Exactly solvable pieces for the mixed-spin (1/2, 2) Heisenberg model on the doubly decorated diamond lattice, J = (2/3, 1)

Spins 1/2 (A sites) and 2 (B sites) sit on the infinite diamond lattice with two extra sites in a row on every bond. Its 3D cell has ten sites (A1, A2, B1 to B8), and B3(0,−1,0) is B3 shifted by (0,−1,0) cells. Each cell's twelve bonds form two symmetry classes:
class 1, J₁ = 2/3: A1–B1, A1–B2, A1–B5, A1–B7, A2–B3(0,−1,0), A2–B4, A2–B6, A2–B8 (making four-arm stars)
class 2, J₂ = 1: B1–B3, B2–B4, B5–B6(1,0,0), B7–B8(0,0,−1) (making dimers)
H = Σ J Sᵢ·Sⱼ counts each bond once, with ħ = 1. Bound the ground-state energy per site, e.

Decimal bounds are rounded outwards (lower ones down, upper ones up). Gaps and percentages come from the printed numbers.

Let cₖ be the mean of ⟨S·S⟩ over class k. The classes have 4/5 and 2/5 bonds per site, so e = (8/15)c₁ + (2/5)c₂. An operator inequality on a small piece, averaged over its symmetry copies, constrains c₁ and c₂ in any state. Minimizing e under such constraints gives a lower bound. A piece's sites are numbered as listed, and a sum of spins shares its letter with its quantum number.

Single bonds allow −3/2 ≤ c₁ ≤ 1 for spins 1/2 and 2 and −6 ≤ c₂ ≤ 4 for spins 2 and 2, so e ≥ −16/5, with the optimum c = (−3/2, −6).

Stars.
(a) On the two-arm star {B1, A1, B3}, K = S₂+S₃ and T = S₁+K give S₁·K = (1/2)T(T+1) − (1/2)K(K+1) − 3, with minimum −7 at (K, T) = (5/2, 1/2) (next −11/2 at (5/2, 3/2), then −9/2 at (3/2, 1/2)). Its bonds 1–2 (class 1) and 1–3 (class 2) give c₁ + c₂ ≥ −7, which the last optimum's −15/2 violates.
(b) On the four-arm star {A1, B1, B2, B5, B7}, K = S₂+S₃+S₄+S₅ and T = S₁+K give S₁·K = (1/2)T(T+1) − (1/2)K(K+1) − 3/8, with minimum −9/2 at (K, T) = (8, 15/2) (next −4 at (7, 13/2), then −7/2 at (6, 11/2)). Its four bonds of class 1 give 4c₁ ≥ −9/2, which the last optimum's −6 violates.
By (a) and (b), e = (2/5)(c₁ + c₂) + (1/30)(4c₁) ≥ −14/5 − 3/20 = −59/20, now at c = (−9/8, −47/8).

Trial states give upper bounds.
Put A2, B1, B2, B5 and B7 down and A1, B3, B4, B6 and B8 up in every cell. Then 8 of 8 and 4 of 4 bonds are antiparallel, so c = (−1, −4) and e ≤ −32/15 < −2.1333.
On each antiparallel bond of class 2, with i up and j down, now apply exp(−2iθ SˣᵢSʸⱼ), and write s = sin θ, u = cos θ. These gates commute, and a partner of spin S shortens a site's mean spin by u^(2S). Summing 2S over a site's partners gives m = 0 (A1, A2) and 4 (B1, B2, B3, B4, B5, B6, B7, B8). With g = uᵐ⁻¹, a gated bond's ⟨S·S⟩ is multiplied by gᵢgⱼ + s(gᵢ + gⱼ), and any other's by u^(2S) for each partner that its ends don't share:
  c₁ = −u⁴
  c₂ = −4u⁶ − 8su³
At s = 0.23, c ≈ (−0.8970, −5.0941) and e ≤ −2.5160.
Or isolate the bonds {B1, B3}, {B2, B4}, {B5, B6(1,0,0)} and {B7, B8(0,0,−1)}, repeated in every cell, and leave the other two spins unpolarized. Rotation-averaged ground states make all other bonds vanish. So e ≤ (−4 × 6)/10 = −12/5 = −2.4.

Each row keeps the pieces above it, except in the last column. Gaps run from the exact fractions above to the −2.5160 of the gated state, relative to its magnitude.
pieces added | inequalities kept for these pieces (the strongest for each left side) | e ≥ | gap | e ≥ from these and single bonds
single bonds | 4 | −3.2000 | 27% | −3.2000
stars | 2 | −2.9500 | 17% | −2.9500

So −2.9500 ≤ e ≤ −2.5160. The gated state leaves slack 1.0089 in (a) and 0.9120 in (b). Multiplied by 2/5 and 1/30, that is 93% and 7% of the gap of 0.4340. With e ≤ −2.5160, the inequalities above force −1.125 ≤ c₁ ≤ −0.217; c₂ ≤ −4.790. Separable pairs have c₂ ≥ −4, so there are entangled bonds in class 2.

Varying J₁ alone needs no new inequality. The bound is then a broken line:
J₁ | optimal c | e ≥
0 to 1/2 | (−1, −6) | −12/5 − (4/5)J₁
1/2 to 2 | (−9/8, −47/8) | −47/20 − (9/10)J₁